A moment bootstrap for the spinless t–V model on a chain with four-rings and three sites per cell at n = 1/2

Spinless fermions move on an infinite one-dimensional lattice with sites A, B and C in each cell. Each cell's bonds, with the far end's cell offset in brackets, are of three types:
  α: A–B
  β: A–C, B–C(1)
  γ: A–A(1), B–B(1)
Coordination numbers are 4 for A and B, and 2 for C.

  H = Σ_bonds [−t T_ij + V q_i q_j],

with T_ij = c†_i c_j + h.c. and q_i = n_i − ½. Here t = 1 and V = 0.5. There are n = 1/2 fermions per site, or 3/2 per cell, and e is the ground-state energy per site. Which families of operators raise the lower bound on e most?

Bounds on e are rounded outwards (lower ones down, upper ones up), and a tiny safety margin can shift even round values. Gaps and percentages come from the rounded bounds.

For any operators O_a, the matrix ⟨O_a† O_b⟩ is positive semidefinite. The expectation values (moments) of a ground state averaged over the symmetries of H, particle–hole included, obey this. So the least energy of all symmetric moments that do, and that have the given density, is a lower bound, which a sum of squares certifies. Sites are named by position, so B1 is site B of cell 1. The equations of motion
  [c(A1), H] = −[c(A0) + c(B1) + c(C1) + c(A2)] + 0.5 [q(A0) + q(B1) + q(C1) + q(A2)] c(A1),
  [c(C1), H] = −[c(B0) + c(A1)] + 0.5 [q(B0) + q(A1)] c(C1)
suggest which O to try.

Positive density matrices on single bonds, kept throughout, give e ≥ −1.8751. At that optimum the amplitudes g = ⟨c†_i c_j⟩ around site A have Σg² = 4 × 0.500² ≈ 1.000, above Pauli's limit ⟨n⟩(1 − ⟨n⟩) = 0.500 × 0.500 ≈ 0.250. Operators are taken from windows: those of radius 0 to 5, counted in bonds, around the sites B0 A1 B1 C1 A2 C2 hold 6, 10, 16, 22, 28 and 34 sites. Taking as O every c_i and c†_i in the largest window gives −0.9362. With windows of radius 0, 1, 2, 3 and 5 this bound is −1.1042, −0.9537, −0.9408, −0.9376 and −0.9362.

Upper bounds come from trial states. Uncorrelated sites, filled at random, have energy 0. A Hartree–Fock state in a doubled cell (densities that differ by up to 0.16 on equivalent sites) gives e ≤ −0.7734. Matrix-product states of bond dimension 16, 40 and 100 give e ≤ −0.7785, −0.7798 and −0.7800. A gap is the distance from a lower bound to −0.7800, relative to the energy 0.7800 gained over the uncorrelated sites.

Each round now tries every remaining family and keeps the best. One-site operators fill the window of radius 5, and the others that of radius 4, which has 43 bonds. Here a pair i, j is a bond; a triple i, j, k is any three connected sites; l is two bonds from i. Adjoints are included. The 6-site ρ is the density matrix of the sites B0 A1 B1 C1 A2 C2. A ground state also has ⟨[H, O]⟩ = 0, which is tried for number-conserving O of low degree whose equation needs no new moments. Trials above a size limit were skipped. Each entry is the rise of the rounded lower bound, in percent of the distance 0.1562 from −0.9362 to the upper bound, and 0 stands for anything under 0.05.
family | new moments at first | round 1 | round 2 | round 3 | round 4
{n_i, c†_i c_j} | 292 | 50.7 | 1.6 | 0.6 | kept
c_i c_j | 120 | 0 | 0 | 0 | 0
q_i c_j | 344 | 90.5 | kept | kept | kept
q_i q_j | 116 | 0 | 0 | 0 | 0
c_i c_j c_k | 415 | 0 | 0 | 0 | 0
c_i c_l | 282 | 0 | 0 | 0 | 0
q_i c_l | 774 | 0 | not tried | not tried | not tried
6-site ρ | 136 | 48.8 | 2.1 | kept | kept
⟨[H, O]⟩ = 0 | 0 | no equations | 0.3 | 0.3 | 0.3
Most of what {n_i, c†_i c_j} offered in round 1 is also supplied by q_i c_j. Most of what 6-site ρ offered in round 1 is also supplied by q_i c_j.

In the ladder each row adds to those above it. The last columns are some uncertified means at one optimum. Sums and limits use their unrounded values.
added | moments | largest matrix | seconds for this solve alone | lower bound | gap | T_ij on α | T_ij on β | q_i q_j on β | T_ij on γ | q_i q_j on γ | Σg² | Pauli's limit
bonds only | 6 | 2 | <0.1 | −1.8751 | 140% | 1.000 | 1.000 | −0.250 | 1.000 | −0.250 | 1.000 | 0.250
c_i | 37 | 34 | <0.1 | −0.9362 | 20% | 0.103 | 0.555 | −0.250 | 0.485 | −0.250 | 0.197 | 0.250
q_i c_j | 381 | 120 | 0.4 | −0.7949 | 1.9% | 0.118 | 0.551 | −0.127 | 0.453 | −0.101 | 0.182 | 0.250
6-site ρ | 491 | 120 | 0.6 | −0.7916 | 1.5% | 0.107 | 0.552 | −0.116 | 0.461 | −0.100 | 0.185 | 0.250
{n_i, c†_i c_j} | 756 | 121 | 1 | −0.7907 | 1.4% | 0.108 | 0.552 | −0.116 | 0.462 | −0.096 | 0.186 | 0.250
⟨[H, O]⟩ = 0 | 756 | 121 | 1 | −0.7903 | 1.3% | 0.096 | 0.560 | −0.115 | 0.461 | −0.095 | 0.187 | 0.250

From the bound −0.7903 after round 4, leaving out c_i costs 0.0749; q_i c_j costs 0.0380; 6-site ρ costs 0.0009; {n_i, c†_i c_j} costs 0.0009; ⟨[H, O]⟩ = 0 costs 0.0004.

The gap 0.0103 of the best bound splits among the terms of H by the difference of their uncertified means:
term | coefficient per site | mean in the bound | in the best trial state | part of the gap
T_ij on α bonds | −1/3 | 0.09550 | 0.08530 | 0.00340
q_i q_j on α bonds | 1/6 | −0.04640 | −0.02254 | 0.00398
T_ij on β bonds | −2/3 | 0.56009 | 0.56109 | −0.00067
q_i q_j on β bonds | 1/3 | −0.11490 | −0.09956 | 0.00511
T_ij on γ bonds | −2/3 | 0.46076 | 0.47351 | −0.00850
q_i q_j on γ bonds | 1/3 | −0.09540 | −0.07466 | 0.00691
These approximate parts add up to 0.01023.

Result: −0.7903 ≤ e ≤ −0.7800, a gap of 1.3%.